Lehmann's and Ritz's bounds from two functions for a Hulthén potential with exponential terms

(a) A particle in three dimensions has H = −∇² + V with V = −10/(e^r − 1) − 6e^(−2r) (ħ²/2m = 1). E₀ < E₁ < … are its levels among s states. Enclose E₀ and E₁ with 2 × 2 matrices.
(b) As in (a), with V = −10/(e^r − 1) − 16e^(−2r).

Bounds, including those on roots, are rounded outwards (lower ones down, upper ones up). Percentage gaps come from the rounded numbers as printed.

(a) On u = rψ, with u(0) = 0, H acts as −u″ + Vu. Put z = 1 − e^(−r) ∈ (0, 1), so that z′ = 1 − z and V = −10/z + 4 + 12z − 6z².

Let E₂ mean the edge of the continuum if there is no third level. The Hulthén potential V₀ = −12/z has levels eₙ = −(12 + (n + 1)²)²/(2n + 2)² while (n + 1)² < 12, and a continuum from −12. Since
  z(V − V₀ − 12) = 2 − 8z + 12z² − 6z³ = (1 − z)[6(z − 1/2)² + 1/2] ≥ 0
min–max gives E₂ ≥ −49/4 + 12 = −1/4.

Put K = H + 1/4, and take χ₁ = φ = z e^(−3r/2) and χ₂ = zφ. Then Kχ₁ = (−6/z − 2 + 12z − 6z²)φ and Kχ₂ = (−2/z + 2 − 8z + 12z² − 6z³)φ. Averaging over the normalized φ², ⟨zⁿ⁺¹⟩/⟨zⁿ⟩ = (n + 3)/(n + 6), so ⟨1/z²⟩ = 10, ⟨1/z⟩ = 5/2, ⟨z⟩ = 1/2, ⟨z²⟩ = 2/7, ⟨z³⟩ = 5/28, ⟨z⁴⟩ = 5/42, ⟨z⁵⟩ = 1/12 and ⟨z⁶⟩ = 2/33. Then
  A₁₁ = (χ₁, Kχ₁) = ⟨−6/z − 2 + 12z − 6z²⟩ = −15 − 2 + 6 − 12/7 = −89/7
  A₁₂ = (χ₁, Kχ₂) = ⟨−2/z + 2 − 8z + 12z² − 6z³⟩ = −5 + 2 − 4 + 24/7 − 15/14 = −65/14
  A₂₂ = (χ₂, Kχ₂) = ⟨−2 + 2z − 8z² + 12z³ − 6z⁴⟩ = −2 + 1 − 16/7 + 15/7 − 5/7 = −13/7
  B₁₁ = (Kχ₁, Kχ₁) = ⟨36/z² + 24/z − 140 + 24z + 168z² − 144z³ + 36z⁴⟩ = 360 + 60 − 140 + 12 + 48 − 180/7 + 30/7 = 2230/7
  B₁₂ = (Kχ₁, Kχ₂) = ⟨12/z² − 8/z + 20 − 20z − 96z² + 204z³ − 144z⁴ + 36z⁵⟩ = 120 − 20 + 20 − 10 − 192/7 + 255/7 − 120/7 + 3 = 734/7
  B₂₂ = (Kχ₂, Kχ₂) = ⟨4/z² − 8/z + 36 − 80z + 136z² − 216z³ + 240z⁴ − 144z⁵ + 36z⁶⟩ = 40 − 20 + 36 − 40 + 272/7 − 270/7 + 200/7 − 12 + 24/11 = 2698/77
and the overlaps are S = [[1, 1/2], [1/2, 2/7]]. A is negative definite, with determinant 403/196.

Write E = −1/4 − s. Ritz's det(A + sS) = 0 is 7s² − 166s + 403 = 0, with roots of at least 20.968 and 2.745. Lehmann's det(B + sA) = 0 is 4433s² − 136808s + 360896 = 0, with roots of at most 27.949 and 2.913. The latter is Ritz's method for 1/K on the vectors Kχ, and gives lower bounds on E₀ and E₁, since K has no third negative level.

So −28.199 ≤ E₀ ≤ −21.218 and −3.163 ≤ E₁ ≤ −2.995, gaps of 34% and 0.81% of the numerical spacing. The uncertified numerical values are −23.7457 and −3.0739.

(b) Put z = 1 − e^(−r) ∈ (0, 1), so that z′ = 1 − z and V = −10/z − 6 + 32z − 16z².

The Hulthén potential V₀ = −14/z has levels eₙ = −(14 + (n + 1)²)²/(2n + 2)² while (n + 1)² < 14, and a continuum from −14. Since
  z(V − V₀ − 14) = 4 − 20z + 32z² − 16z³ = 16(1 − z)(z − 1/2)² ≥ 0
min–max gives E₂ ≥ −529/36 + 14 = −25/36 > −3/4.

Put K = H + 3/4, and take χ₁ = φ = z e^(−3r/2) and χ₂ = zφ. Then Kχ₁ = (−6/z − 23/2 + 32z − 16z²)φ and Kχ₂ = (−2/z + 2 − 35z/2 + 32z² − 16z³)φ. Averaging over the normalized φ², ⟨zⁿ⁺¹⟩/⟨zⁿ⟩ = (n + 3)/(n + 6), so ⟨1/z²⟩ = 10, ⟨1/z⟩ = 5/2, ⟨z⟩ = 1/2, ⟨z²⟩ = 2/7, ⟨z³⟩ = 5/28, ⟨z⁴⟩ = 5/42, ⟨z⁵⟩ = 1/12 and ⟨z⁶⟩ = 2/33. Then
  A₁₁ = (χ₁, Kχ₁) = ⟨−6/z − 23/2 + 32z − 16z²⟩ = −15 − 23/2 + 16 − 32/7 = −211/14
  A₁₂ = (χ₁, Kχ₂) = ⟨−2/z + 2 − 35z/2 + 32z² − 16z³⟩ = −5 + 2 − 35/4 + 64/7 − 20/7 = −153/28
  A₂₂ = (χ₂, Kχ₂) = ⟨−2 + 2z − 35z²/2 + 32z³ − 16z⁴⟩ = −2 + 1 − 5 + 40/7 − 40/21 = −46/21
  B₁₁ = (Kχ₁, Kχ₁) = ⟨36/z² + 138/z − 1007/4 − 544z + 1392z² − 1024z³ + 256z⁴⟩ = 360 + 345 − 1007/4 − 272 + 2784/7 − 1280/7 + 640/21 = 5119/12
  B₁₂ = (Kχ₁, Kχ₂) = ⟨12/z² + 11/z + 18 + 421z/4 − 864z² + 1488z³ − 1024z⁴ + 256z⁵⟩ = 120 + 55/2 + 18 + 421/8 − 1728/7 + 1860/7 − 2560/21 + 64/3 = 7639/56
  B₂₂ = (Kχ₂, Kχ₂) = ⟨4/z² − 8/z + 74 − 198z + 1993z²/4 − 1184z³ + 1584z⁴ − 1024z⁵ + 256z⁶⟩ = 40 − 20 + 74 − 99 + 1993/14 − 1480/7 + 1320/7 − 256/3 + 512/33 = 983/22
and the overlaps are S = [[1, 1/2], [1/2, 2/7]]. A is negative definite, with determinant 7421/2352.

Write E = −3/4 − s. Ritz's det(A + sS) = 0 is 84s² − 2428s + 7421 = 0, with roots of at least 25.43 and 3.47. Lehmann's det(B + sA) = 0 is 979572s² − 36344540s + 140527173 = 0, with roots of at most 32.72 and 4.39.

So −33.47 ≤ E₀ ≤ −26.18 and −5.14 ≤ E₁ ≤ −4.22, gaps of 29% and 3.7% of the numerical spacing. The uncertified numerical values are −29.706 and −4.756.